Torsional levels of isobutyric acid

Let φ be the O(terminal)–C–C–H dihedral angle of isobutyric acid (SMILES CC(C)C(=O)O), with the dihedral O–C–O–H near 0°. In cm⁻¹, on 2π-periodic functions,

H = −F d²/dφ² + V, F = 0.666, V = 214 + 161 cos φ − 104 cos 2φ − 105 cos 3φ + 25 cos 4φ + 4 cos 5φ.

V was fitted to MP2/def2-TZVP energies along a relaxed scan (rms error 5 cm⁻¹), and F to the inverse reduced moment of inertia; the rounded numbers define H. Let E₀ < E₁ < … be the levels whose states are even in φ. Bound the ground level E₀ and the spacings above it, and find what they prove about the shape of isobutyric acid. All claims are about this model, not about experiment.

Bounds, including derived ones, the tabulated min U and any figure marked "at least", are rounded outwards (lower ones down, upper ones up). Percentages come from the printed numbers.

Between 0° and 180°, V peaks at 67° (449.9) and 180° (75.0). The well at 0° has V = 195.000 and V″ = 700.000, so its harmonic quantum is √(2·0.666·700.000) = 30.535 and its harmonic ground level 210.268. The well at 140° has V = 0.358 and V″ = 962.809, so its harmonic quantum is √(2·0.666·962.809) = 35.811 and its harmonic ground level 18.264.

For any S(φ), Barta's inequality with exp S gives E₀ ≥ min U, where U = V − 0.666(S″ + S′²). A cosine series S makes U a polynomial in cos φ, whose minimum is checked by Sturm's theorem.

S = −17.4 cos φ − 5.4 cos 2φ gives U ≈ 74.3 + 24.3 cos φ − 17.6 cos 2φ + 20.2 cos 3φ + 63.8 cos 4φ + 4.0 cos 5φ, with the minima 10.5 at 46° and 6.5 at 141°.

S = −1.38 cos φ + 5.17 cos 2φ + 4.02 cos 3φ gives a U with the minima 16.36 at 30°, 15.02 at 121° and 14.91 at 143°.

S = −9.819 cos φ − 3.3 cos 2φ − 1.07 cos 3φ − 1.62 cos 4φ gives a U with the minima 16.43 at 25°, 16.23 at 131° and 16.23 at 147°.

cosines in S | best min U found | distance to the upper bound 17.577382, relative to the zero-point energy 17.2 | time
1 | 0.3 | 100% | 60 ms
2 | 6.5 | 64% | 90 ms
3 | 14.9 | 16% | 100 ms
4 | 16.2 | 8.0% | 200 ms
6 | 16.99 | 3.4% | 300 ms
8 | 17.31 | 1.6% | 500 ms
12 | 17.495 | 0.48% | 900 ms

Excited levels need another argument. Keep cos mφ for m ≤ M. Within the omitted waves H ≥ 0.666m², and only the first 5 of them couple back, so a finite matrix bounds every level from below. That floor passes E₇ only from m ≈ √(210.2/0.666) = 17.8. The upper ends are Ritz values, and the results after this table use M = 36. Rows that would repeat the one above are left out.

M | E₀ | E₇ | time
12 | [16.93, 17.74] | [169, 273] | 10 ms
16 | [17.5730, 17.5814] | [199, 223] | 20 ms
20 | [17.577354, 17.577426] | [210.184039, 210.184042] | 20 ms
24 | [17.577381, 17.577383] | [210.184040, 210.184041] | 20 ms
28 | [17.577381, 17.577382] | [210.184040, 210.184041] | 30 ms

In this table Barta's bound with 4 cosines is passed at M = 12. The lowest harmonic level, 18.264, is too high by at least 0.68.

With E₁ in [49.4553, 49.4554], the spacing E₁ − E₀ is 31.877 to 31.879. The same truncation works in the other sector, where the bounds are subtracted before rounding. Among sin mφ, the lowest level is 0.013038 to 0.013039 above E₀. E₀ is about 57.4 below the lowest peak, at 180°.

Which levels belong to the well at 0°? A Ritz vector's residual, over the certified distance to the neighbouring levels, bounds the error in any probability (Davis–Kahan), here by 0.0003. The weights from 0° to 67°, with its symmetric images, are:

level | energy | weight
E₀ | [17.577381, 17.577382] | ≤ 0.001
E₁ | [49.4553, 49.4554] | ≤ 0.001
E₂ | [73.2822, 73.2823] | ≤ 0.001
E₃ | [96.4572, 96.4573] | ≤ 0.001
E₄ | [129.0240, 129.0241] | ≤ 0.001
E₅ | [166.3792, 166.3793] | ≤ 0.001
E₆ | [206.4332, 206.4333] | ≤ 0.001
E₇ | [210.184040, 210.184041] | ≥ 0.999

So E₇ is the first of these levels to lie mostly in that range, and it is below the well's rim, 449.9. That conformer of isobutyric acid is 192.60 to 192.61 cm⁻¹ above the ground level. Against the well at 140°, the minima alone would say 194.64, and the harmonic levels 192.00.

Gaps and ratios use the printed bounds unless stated. Intermediate decimals and uncertified values are each rounded from full precision.